Relaxation rate of a birth–death process with stimulated and spontaneous emission

A count n = 0, 1, 2, … rises by one at rate b(n) = 3(n + 1) (stimulated and spontaneous emission) and falls by one at rate d(n) = n(n − 1) + 3 min(n, 1) (pairwise competition + service). Bound the generator's gap Δ, with no cut-off on n.

Bounds are rounded outwards (lower ones down, upper ones up), and the constant B in Hardy's inequality is rounded up. Percentages come from the printed bounds.

For any observable f, the differences f(n+1) − f(n) decay under a tridiagonal matrix whose row n is −d(n), a(n) = b(n) + d(n+1), −b(n+1). Constants drop out, so its lowest level is Δ. A positive trial vector with successive ratios v(n) gives Chen's Barta-type bound Δ ≥ inf κ(n), κ = a(n) − d(n)/v(n−1) − b(n+1)v(n).
With v = 1, κ = 2n − 3 for n ≥ 1, and runs 0, −1, 1, 3, 5, 7, …. Its least value is at n = 1, and gives no bound.

From π(n+1)/π(n) = b(n)/d(n+1), the equilibrium π runs 0.152, 0.152, 0.182, 0.182, 0.146, 0.095, 0.052, 0.024, 0.0098, 0.0035, …, with median 3. Hardy's inequality gives Δ ≥ 1/(4B), where B is the largest product of a tail's probability and the resistance Σ1/(πb) between it and the median. From the unrounded π, the largest on each side are 0.152 × 3.90 for n ≤ 0 and 0.186 × 0.915 for n ≥ 5. So Δ ≥ 1/(4 × 0.593) ≥ 0.421.

To force κ ≥ x, take p(n) = b(n+1)v(n) from the pivots p(n) = a(n) − x − b(n)d(n)/p(n−1):
n | b | d | a | p at x = 1.84, rounded down | at 1.85, up
0 | 3 | 0 | 6 | 4.16 | 4.15
1 | 6 | 3 | 11 | 4.833 | 4.813
2 | 9 | 5 | 18 | 6.849 | 6.801
3 | 12 | 9 | 27 | 9.391 | 9.27
4 | 15 | 15 | 38 | 12.2 | 11.88
5 | 18 | 23 | 51 | 15.22 | 14.31
6 | 21 | 33 | 66 | 18.62 | 15.73
7 | 24 | 45 | 83 | 23.15 | 12.5
8 | 27 | 59 | 102 | 31.34 | −27.29
9 | 30 | 75 | 123 | – | –
As p(8) ≥ b(9), continue with v = 1. Then κ(9 + j) − 1.84 ≥ 2j + 13.16 ≥ 0, so Δ ≥ 1.84. The pivot −27.29 shows that a finite block has a level at or below 1.85, so Δ ≤ 1.85.

The same two tests, with x optimized:
pivots kept | tail v | Δ ≥ | Δ ≤ | width over the best upper bound | seconds
2 | 1 | none | 3.58 | – | 0.02
4 | 1 | 1.03 | 2.25 | 66% | 0.02
6 | 1 | 1.748 | 1.932 | 10% | 0.03
8 | 1 | 1.8351 | 1.857 | 1.2% | 0.02
10 | 1 | 1.84217 | 1.8440 | 0.099% | 0.02
12 | 1 | 1.84263 | 1.84275 | 0.0065% | 0.02
14 | 1 | 1.84265 | 1.84266 | <0.001% | 0.03

So 1.84265 ≤ Δ ≤ 1.84266, a width of under 0.001% of the upper bound. Hardy reaches 23% of that bound. The test function n has ⟨b⟩/Var n ≈ 11.2/3.92, about 1.55 times that bound (uncertified).